Anticommutation bounds for the Kitaev model in a field on a 16-site fragment of the honeycomb lattice

With Pauli matrices X, Y, Z on 16 sites, H is the sum of
−2XᵢXⱼ on i–j = 1–2, 3–7, 4–8, 6–10, 9–13, 11–12, 14–15
−3YᵢYⱼ on i–j = 2–6, 3–4, 5–9, 7–11, 10–14, 12–16
−ZᵢZⱼ on i–j = 1–5, 6–7, 8–12, 9–10, 11–15
−Zᵢ on every site
Bound its lowest eigenvalue E₀.

Bounds, including those on the stars' eigenvalues, are rounded outwards (lower ones down, upper ones up). Percentages come from the printed bounds.

The 34 terms alone give E₀ ≥ −7×2 − 6×3 − 21×1 = −53. If strings P anticommute in pairs, (Σ cP)² = Σ c². Split H into such groups, and add up their minima:
  −2X₁X₂ − 3Y₂Y₆ − Z₂ ≥ −√14
  −2X₃X₇ − 3Y₇Y₁₁ − Z₆Z₇ ≥ −√14
  −2X₄X₈ − 3Y₃Y₄ − Z₄ ≥ −√14
  −2X₆X₁₀ − Z₉Z₁₀ ≥ −√5
  −2X₉X₁₃ − 3Y₅Y₉ − Z₉ ≥ −√14
  −2X₁₁X₁₂ − 3Y₁₂Y₁₆ − Z₈Z₁₂ ≥ −√14
  −2X₁₄X₁₅ − 3Y₁₀Y₁₄ − Z₁₄ ≥ −√14
  the 14 terms left, one by one, ≥ −14
So E₀ ≥ −6×√14 − √5 − 14×1 ≥ −38.687.

Halving some terms between two groups does better:
  −X₁X₂ − 1.5Y₂Y₆ − Z₂ ≥ −√4.25
  −X₁X₂ − Z₁ ≥ −√2
  −X₃X₇ − 1.5Y₃Y₄ − Z₃ ≥ −√4.25
  −X₃X₇ − 1.5Y₇Y₁₁ − Z₇ ≥ −√4.25
  −X₄X₈ − 1.5Y₃Y₄ − Z₄ ≥ −√4.25
  −X₄X₈ − Z₈ ≥ −√2
  −X₆X₁₀ − 1.5Y₂Y₆ − Z₆Z₇ ≥ −√4.25
  −X₆X₁₀ − 1.5Y₁₀Y₁₄ − Z₁₀ ≥ −√4.25
  −X₉X₁₃ − 1.5Y₅Y₉ − Z₉Z₁₀ ≥ −√4.25
  −X₉X₁₃ − 1.5Y₅Y₉ − Z₉ ≥ −√4.25
  −X₁₁X₁₂ − 1.5Y₇Y₁₁ − Z₁₁Z₁₅ ≥ −√4.25
  −X₁₁X₁₂ − 1.5Y₁₂Y₁₆ − Z₈Z₁₂ ≥ −√4.25
  −X₁₄X₁₅ − 1.5Y₁₀Y₁₄ − Z₁₄ ≥ −√4.25
  −X₁₄X₁₅ − Z₁₅ ≥ −√2
  −1.5Y₁₂Y₁₆ − Z₁₆ ≥ −√3.25
  the 6 terms left, one by one, ≥ −6
So E₀ ≥ −11×√4.25 − 3×√2 − √3.25 − 6×1 ≥ −34.723.

Or split H into stars, each with the field on a site and half of each of its bonds. Their lowest eigenvalues are at least −1.803 for {1,8,15,16}, −2.062 for {2,3,4,14}, −2.122 for {5}, −2.346 for {6,7,9,10,11,12} and −1.415 for {13}, so E₀ ≥ −33.073.

From above, take a stabilizer state with Z₁ = Z₅ = Z₇ = Z₈ = Z₁₁ = Z₁₂ = Z₁₅ = Z₁₆ = X₉X₁₃ = Y₂Y₆ = Y₃Y₄ = Y₁₀Y₁₄ = +1. Then Z₁Z₅ = Z₁·Z₅ = +1, Z₈Z₁₂ = Z₈·Z₁₂ = +1 and Z₁₁Z₁₅ = Z₁₁·Z₁₅ = +1. The other 19 terms average 0, as each anticommutes with one of these (X₁X₂ with Z₁, X₃X₇ with Z₇, X₄X₈ with Z₈, X₆X₁₀ with Y₂Y₆, X₁₁X₁₂ with Z₁₁, X₁₄X₁₅ with Z₁₅, Y₅Y₉ with Z₅, Y₇Y₁₁ with Z₇, …). So E₀ ≤ −3×3 − 2 − 11×1 = −22.

A Lanczos vector on 65,536 states certifies E₀ ≤ −31.40356. Relative to that upper bound, the groups are 11% off, the stars 5.3% and the stabilizer state 30%. A moment bound minimizes ⟨H⟩ requiring only ⟨O†O⟩ ≥ 0, for O in the span of 1 and:
  the 48 single Paulis (214 moments after symmetry): E₀ ≥ −38.325, 22% off
  the 34 terms, knowing only which anticommute (Lovász): E₀ ≥ −32.720, 4.2% off
  the terms, with their true products (528 moments, 0.1 s): E₀ ≥ −32.136, 2.3% off
  + all strings on a site or bond (2461 moments, 5 s): E₀ ≥ −31.469, 0.21% off
  + products of touching terms (3231 moments, 11 s): E₀ ≥ −31.430, 0.084% off

Uncertified means of each type of term:
term | Lovász | last relaxation | a ground state
XX | 0.501 | 0.409 | 0.405
YY | 0.650 | 0.633 | 0.632
ZZ | 0.685 | 0.595 | 0.592
Z | 0.661 | 0.708 | 0.712